Is the CCSD density matrix that of any state? 1H-1,2,4-triazole (C₂H₃N₃) with N2–H3 at 1.7 Å, (8e, 8o)

The model geometry is planar Cs, with these bond lengths in Å: C1–N1 1.35; C1–N3 1.31; C2–N1 1.31; C2–N2 1.35; N2–N3 1.34; C1–H1 1.07; C2–H2 1.07; N2–H3 1.01. Angles: N3–C1–N1 114°, C2–N1–C1 104°, H1–C1–N1 123°, H2–C2–N1 126°, H3–N2–N3 121°. From there N2–H3 is set to 1.7 Å, the pieces moving rigidly. H is the Coulomb Hamiltonian of 8 electrons in the 8 natural orbitals of a ¹A′ CASSCF/6-31G solution, with 14 inner orbitals (13 a′, 1 a″) kept full. This finite model is defined by its integrals in double precision, and its lower bounds say nothing about the continuum.

Orbitals (Cs labels; main atomic weights):
1 (a′): σ(C2–N2); N2 2p 37%, C2 2p 31%, N2 2s 19%
2 (a″): π(C1–N1, C2–N1); N1 2p 54%, C1 2p 28%
3 (a″): π(C1–N3); N3 2p 38%, C2 2p 30%, C1 2p 22%
4 (a′): σ(N2–H3); N2 2p 47%, H3 1s 39%
5 (a′): σ*(N2–H3); H3 1s 60%, N2 2p 28%
6 (a″): π*(C–N, N–N); N3 2p 33%, C2 2p 25%, C1 2p 20%
7 (a″): π*(C1–N1, C2–N1); N1 2p 40%, C1 2p 29%, C2 2p 24%
8 (a′): σ*(C2–N2); C2 2p 35%, N2 2p 28%, C2 2s 19%

The determinant Φ with occupations |22220000⟩ lies at −240.5078 hartree. E is H's lowest singlet eigenvalue, in millihartree (mEh) from there, and −E will be called the correlation energy. Which positivity conditions do the CCSD moments break, and does that take the CCSD energy below E?

Energy bounds are rounded outwards (lower ones down, upper ones up), and the Hartree–Fock, MP2, CCSD and CCSD(T) energies towards E. The bounds' gaps, and the percentages that follow, come from the printed numbers.

⟨H⟩ is linear in the one- and two-electron density matrices (the moments), so its minimum under conditions that every state obeys is a lower bound, here certified in interval arithmetic. The minimizing moments are called the optimum. With annihilators a, occupations n = a†a and their total N, ⟨B†B⟩ ≥ 0 for any linear combination B of monomials aa (D), a†a† (Q) or a†a (G). For aaa (T1) or a†aa (T2), the three-electron terms cancel in ⟨B†B + BB†⟩ ≥ 0. The moments are spin-invariant, and obey the sum rules ⟨X(N − 8)⟩ = ⟨XS_z⟩ = 0 for X = 1 or a†a.

Full CI (900 ¹A′ functions) gives a state Ψ with the leading weights |22220000⟩ 0.863, |22202000⟩ 0.057, |22020200⟩ 0.023, |21120110⟩ 0.018, |20220020⟩ 0.015, |02220002⟩ 0.0041. Ψ proves E ≤ −129.095 and is numerically exact, so a lower bound's gap to that is its own slack. MP2, CCSD (iterated from the CISD amplitudes) and CCSD(T) are floating-point values for the same H, on the restricted Hartree–Fock solution that Φ relaxes to. Its HOMO–LUMO gap is 0.46 hartree. In mEh from Φ, it lies at −1.089, MP2 at −83.538, CCSD at −128.316 and CCSD(T) at −128.873.

The CCSD moments are symmetrized matrix elements between its left (Λ) and right states. They obey the sum rules and give its energy, but since the two states differ, squares need not be positive. Like the optima, they are uncertified. In this selection, n with no arrow counts both spins, and S is an orbital's spin.
rounded mean of | Ψ | CCSD | DQG+T1+T2 | DQG
n₁ | 1.984 | 1.984 | 1.983 | 1.979
n₂ | 1.940 | 1.940 | 1.939 | 1.930
n₃ | 1.917 | 1.917 | 1.916 | 1.904
n₄ | 1.872 | 1.874 | 1.872 | 1.867
n₅ | 0.128 | 0.126 | 0.128 | 0.137
n₆ | 0.081 | 0.080 | 0.081 | 0.091
n₇ | 0.063 | 0.062 | 0.063 | 0.071
n₈ | 0.017 | 0.016 | 0.017 | 0.021
a†₅↑a†₅↓a₄↓a₄↑ | −0.240 | −0.239 | −0.240 | −0.241
a†₆↑a†₆↓a₃↓a₃↑ | −0.157 | −0.157 | −0.157 | −0.158
a†₇↑a†₇↓a₂↓a₂↑ | −0.129 | −0.130 | −0.129 | −0.144
S₂·S₆ | −0.011 | −0.012 | −0.012 | −0.012
S₃·S₇ | −0.011 | −0.012 | −0.011 | −0.010

An eigenvalue is the least value of a condition's mean square over B with coefficients of norm 1. For the CCSD moments:
condition | eigenvalue | its operator B
D | −0.00028 | 0.68 a₆↓a₆↑ − 0.51 a₇↓a₇↑ + 0.34 a₇↓a₆↑ − 0.34 a₇↑a₆↓ − 0.11 a₅↓a₅↑ + …
Q | −0.00027 | 0.59 a†₂↑a†₂↓ − 0.47 a†₃↑a†₃↓ − 0.45 a†₂↑a†₃↓ + 0.45 a†₂↓a†₃↑ + …
G | −0.00031 | 0.47 a†₂↑a₆↑ + 0.47 a†₂↓a₆↓ + 0.41 a†₂↑a₇↑ + 0.41 a†₂↓a₇↓ + 0.25 a†₄↑a₅↑ + …
T1 | above −10⁻⁵ | –
T2 | −0.00077 | 0.55 n₅↑a₄↑ + 0.53 n₅↓a₄↑ − 0.35 n₄↓a₄↑ − 0.35 a†₄↓a₅↓a₅↑ + 0.15 n₈↑a₄↑ + …

CCSD violates D, for example on orbitals 2 [π(C1–N1, C2–N1)], 3 [π(C1–N3)], 6 [π*(C–N, N–N)] and 7 [π*(C1–N1, C2–N1)]. Take B₁ = a₃↑a₂↑ and B₂ = a₇↑a₆↑.
rounded mean of | Ψ | CCSD
B₁†B₁ = n₂↑n₃↑ | 0.93152 | 0.93096
B₂†B₂ = n₆↑n₇↑ | 0.00316 | 0.00212
B₁†B₂ = a†₂↑a†₃↑a₇↑a₆↑ | −0.04482 | −0.04515
In the last column the cross term's size exceeds the Cauchy–Schwarz limit √(0.93096×0.00212) = 0.04443. For B = B₁ + 19B₂, ⟨B†B⟩ = 0.93096 + 361×0.00212 − 38×0.04515 = −0.01942, against 0.36912 in Ψ.

CCSD violates Q, for example on orbitals 2 [π(C1–N1, C2–N1)], 3 [π(C1–N3)], 6 [π*(C–N, N–N)] and 7 [π*(C1–N1, C2–N1)]. Take B₁ = a†₆↑a†₇↑ and B₂ = a†₂↑a†₃↑.
rounded mean of | Ψ | CCSD
B₁†B₁ = (1−n₆↑)(1−n₇↑) = 1 − n₆↑ − n₇↑ + n₆↑n₇↑ | 0.93148 | 0.93093
B₂†B₂ = (1−n₂↑)(1−n₃↑) = 1 − n₂↑ − n₃↑ + n₂↑n₃↑ | 0.00316 | 0.00212
B₁†B₂ = a₇↑a₆↑a†₂↑a†₃↑ = a†₂↑a†₃↑a₇↑a₆↑ | −0.04482 | −0.04515
In the last column the cross term's size exceeds the Cauchy–Schwarz limit √(0.93093×0.00212) = 0.04442. For B = B₁ + 19B₂, ⟨B†B⟩ = 0.93093 + 361×0.00212 − 38×0.04515 = −0.01945, against 0.36908 in Ψ.

CCSD violates G, for example on orbitals 3 [π(C1–N3)], 4 [σ(N2–H3)], 5 [σ*(N2–H3)], 6 [π*(C–N, N–N)] and 8 [σ*(C2–N2)]. Take B₁ = a†₆↑a₄↓, B₂ = a†₃↑a₈↓ and B₃ = a†₃↑a₅↓.
rounded mean of | Ψ | CCSD
B₁†B₁ = n₄↓(1−n₆↑) = n₄↓ − n₄↓n₆↑ | 0.898822 | 0.897251
B₂†B₂ = (1−n₃↑)n₈↓ = n₈↓ − n₃↑n₈↓ | 0.001432 | 0.001036
B₃†B₃ = (1−n₃↑)n₅↓ = n₅↓ − n₃↑n₅↓ | 0.002918 | 0.000189
B₁†B₂ = a†₄↓a₆↑a†₃↑a₈↓ = −a†₃↑a†₄↓a₈↓a₆↑ | −0.010690 | −0.010152
B₁†B₃ = a†₄↓a₆↑a†₃↑a₅↓ = a†₃↑a†₄↓a₆↑a₅↓ | −0.010899 | −0.010384
B₂†B₃ = (1 − n₃↑)a†₈↓a₅↓ | −0.000166 | −0.000159
For B = B₁ + 17B₂ + 58B₃, the last column gives ⟨B†B⟩ = 0.897251 + 289×0.001036 + 3364×0.000189 − 34×0.010152 − 116×0.010384 − 1972×0.000159 = −0.030809, against 9.173726 in Ψ.

The lower bounds L are:
conditions | L | gap over −E | seconds
DQ | −850.978 | 559% | 0.4
DQG | −142.425 | 10% | 0.6
DQG+T1 | −132.839 | 2.9% | 1.4
DQG+T1+T2 | −129.454 | 0.28% | 8.9
Each comes with an identity ⟨H⟩ − L = a sum of squares, which holds for any moments that obey the sum rules. Split by condition, the certificates found give, in mEh:
certificate | moments | D | Q | G | T1 | T2 | rounding | ⟨H⟩ − L
DQ | Ψ | 374.165 | 347.717 | – | – | – | 0.001 | 721.883
DQ | CCSD | 375.050 | 347.612 | – | – | – | 0.000 | 722.662
DQG | Ψ | 2.400 | 2.082 | 8.847 | – | – | 0.001 | 13.330
DQG | CCSD | 2.400 | 2.073 | 9.637 | – | – | −0.001 | 14.109
DQG+T1 | Ψ | 0.132 | 0.140 | 1.601 | 1.870 | – | 0.001 | 3.744
DQG+T1 | CCSD | 0.066 | 0.176 | 2.345 | 1.937 | – | −0.001 | 4.523
DQG+T1+T2 | Ψ | 0.012 | 0.011 | 0.121 | 0.003 | 0.211 | 0.001 | 0.359
DQG+T1+T2 | CCSD | 0.014 | 0.013 | 0.331 | 0.009 | 0.771 | 0.000 | 1.138

CCSD is at least 0.779 mEh above E (about 0.60% of −E), although no state has its moments. CCSD(T) is at least 0.222 mEh above E (about 0.17% of −E). MP2 is at least 45.557 mEh above E (about 35% of −E).